Bounds on the magnetization curve of the mixed-spin (3/2, 1/2) Heisenberg antiferromagnet on a modulated square lattice, J = (1, 1/2)

Spins 3/2 (A sites) and 1/2 (B sites) sit on an infinite square lattice with a periodic pattern of couplings. Its 2D cell has three sites (A1, A2, B), and A2(−1,0) is A2 shifted by (−1,0) cells. Each cell's six bonds form two symmetry classes:
class 1, J₁ = 1: A1–A2, A1–A2(−1,0) (making chains)
class 2, J₂ = 1/2: A1–B(0,1), A1–B(−1,1), A2–B, A2–B(1,0) (making one-dimensional strands)
H = Σ J Sᵢ·Sⱼ − h Σ Sᶻᵢ counts each bond once, with ħ = 1. Bound the ground-state energy per site e at every h ≥ 0, and the field h* at which all spins become polarized.

Decimal bounds and ranges are rounded outwards (lower ends down, upper ends up). Gaps come from the rounded bounds.

Let c₁, c₂ be the mean of ⟨S·S⟩ over each class, and m that of ⟨Sᶻ⟩, which by site letter is m = (2/3)m(A) + (1/3)m(B). Then e = (2/3)c₁ + (2/3)c₂ − hm. A piece with total spin T has Tᶻ ≤ T, so any rising line under its levels, plotted against T, is an operator inequality in Tᶻ. Averaged over the piece's symmetry copies, it holds for these means in any state. S₁, S₂, … are a piece's spins as listed, and a sum of spins shares its letter with its quantum number.

The bond A1–A2 has levels −15/4, −11/4, −3/4, 9/4 at T = 0, 1, 2, 3, so c₁ ≥ max[−15/4, 2m(A) − 15/4, 4m(A) − 19/4, 6m(A) − 27/4].
The bond B(0,1)–A1 has levels −5/4, 3/4 at T = 1, 2, so c₂ ≥ max[−5/4, 2m(A) + 2m(B) − 13/4].
(a) On the square {B, A1, A2, A2(−1,0)} (opposite corners first), K = S₁+S₂, L = S₃+S₄ and T = K+L give K·L = (1/2)T(T+1) − (1/2)L(L+1) − (1/2)K(K+1). Its lowest level for each T is −6, −8, −6, −3, 1, 6 at T = 0, 1, 2, 3, 4, 5, and Tᶻ averages to 3m(A) + m(B). So
  2c₁ + 2c₂ ≥ max[−8, 6m(A) + 2m(B) − 10, 9m(A) + 3m(B) − 12, 12m(A) + 4m(B) − 15, 15m(A) + 5m(B) − 19].
(b) On the four-arm star {A1, B(0,1), B(−1,1), A2, A2(−1,0)}, K = S₂+S₃+S₄+S₅ and T = S₁+K give S₁·K = (1/2)T(T+1) − (1/2)K(K+1) − 15/8. Its lowest level for each T is −9/2, −6, −15/2, −4, 1/2, 6 at T = 1/2, 3/2, 5/2, 7/2, 9/2, 11/2, and Tᶻ averages to 3m(A) + 2m(B). So
  2c₁ + 2c₂ ≥ max[−15/2, (21/2)m(A) + 7m(B) − 65/4, (27/2)m(A) + 9m(B) − 79/4, (33/2)m(A) + 11m(B) − 97/4].
(c) On the three-arm star {A1, B(0,1), B(−1,1), A2}, K = S₂+S₃+S₄ and T = S₁+K give S₁·K = (1/2)T(T+1) − (1/2)K(K+1) − 15/8. Its lowest level for each T is −15/4, −21/4, −13/4, −1/4, 15/4 at T = 0, 1, 2, 3, 4, and Tᶻ averages to 2m(A) + 2m(B). So
  c₁ + 2c₂ ≥ max[−21/4, 4m(A) + 4m(B) − 29/4, 6m(A) + 6m(B) − 37/4, 8m(A) + 8m(B) − 49/4].

Minimizing e under these, with c₁ ≤ 9/4, c₂ ≤ 3/4, |m(A)| ≤ 3/2 and |m(B)| ≤ 1/2, gives a broken line:
h | optimal c₁, c₂ | optimal m(A), m(B) | e ≥
0 to 3 | −13/4, −1/2 | 1/4, 1/2 | −5/2 − (1/3)h
3 to 24/5 | −11/4, −1/4 | 1/2, 1/2 | −2 − (1/2)h
24/5 to 16/3 | −5/4, −1/4 | 7/8, 3/8 | −1 − (17/24)h
16/3 to 20/3 | −3/4, 1/4 | 1, 1/2 | −1/3 − (5/6)h
20/3 to 50/7 | 9/20, 1/20 | 6/5, 2/5 | 1/3 − (14/15)h
above 50/7 | 9/4, 3/4 | 3/2, 1/2 | 2 − (7/6)h
As e is concave in h, and its slope is at least −7/6, only the corners need proof, each by a positive combination of the inequalities. For example:
  h = 0: e = (2/3)(c₁ + c₂) ≥ −5/2
  h = 16/3: e = (2/9)(c₁ − 4m(A)) + (2/9)(c₁ + c₂ − 6m(A) − 2m(B)) + (2/9)(c₁ + 2c₂ − 6m(A) − 6m(B)) ≥ −19/18 − 5/3 − 37/18 = −43/9
  h = 50/7: e = (5/21)(c₁ − 6m(A)) + (2/21)(2c₁ + 2c₂ − 15m(A) − 5m(B)) + (5/21)(c₁ + 2c₂ − 8m(A) − 8m(B)) ≥ −45/28 − 38/21 − 35/12 = −19/3

Trial states give upper bounds. In the cone state the spins have azimuth 0° at A1, 180° at A2, 0° at B, advancing by 0° and 180° per cell along the axes, and one polar angle θ. So e ≤ −2 sin²θ + 2 cos²θ − (7/6)h cos θ, which is least at cos θ = (7/48)h, up to 1.
State 1 has all spins up: c₁ = 9/4, c₂ = 3/4 and m = 7/6, so e ≤ 2 − (7/6)h.

The pieces are added one at a time below. Gaps are relative to 2.000, the size of the trial energy at h = 0. The last column is what the inequalities allow once e is at most the trial energy, before that is rounded.
h | e ≥ from bonds | with (a) | with (b) | with (c) | e ≤ | gap | m over its saturated value
0 | −3.334 | −2.667 | −2.500 | −2.500 | −2.000 (cone) | 25% | ≤ 0.43
2 | −3.667 | −3.223 | −3.167 | −3.167 | −2.340 (cone) | 41% | ≤ 0.63
4 | −4.667 | −4.000 | −4.000 | −4.000 | −3.361 (cone) | 32% | 0.18 to 0.82
6 | −5.667 | −5.334 | −5.334 | −5.334 | −5.062 (cone) | 14% | 0.47 to 0.96

Above h = 50/7 the lower bound equals the polarized state's energy, so h* ≤ 50/7. The cone is lower than that state up to h = 48/7. Small tilts εu, with u = 4, −4, 3 on A1, A2, B and reversed with each step along the second axis, do better. As Σ(uᵢ − uⱼ)² is 128 and 196 by class, they change a cell's energy by ε²/2 times hΣSᵢuᵢ² − ΣJSᵢSⱼ(uᵢ − uⱼ)² = (105/2)h − 723/2, which is negative for h < 241/35. So 6.885 ≤ h* ≤ 7.143.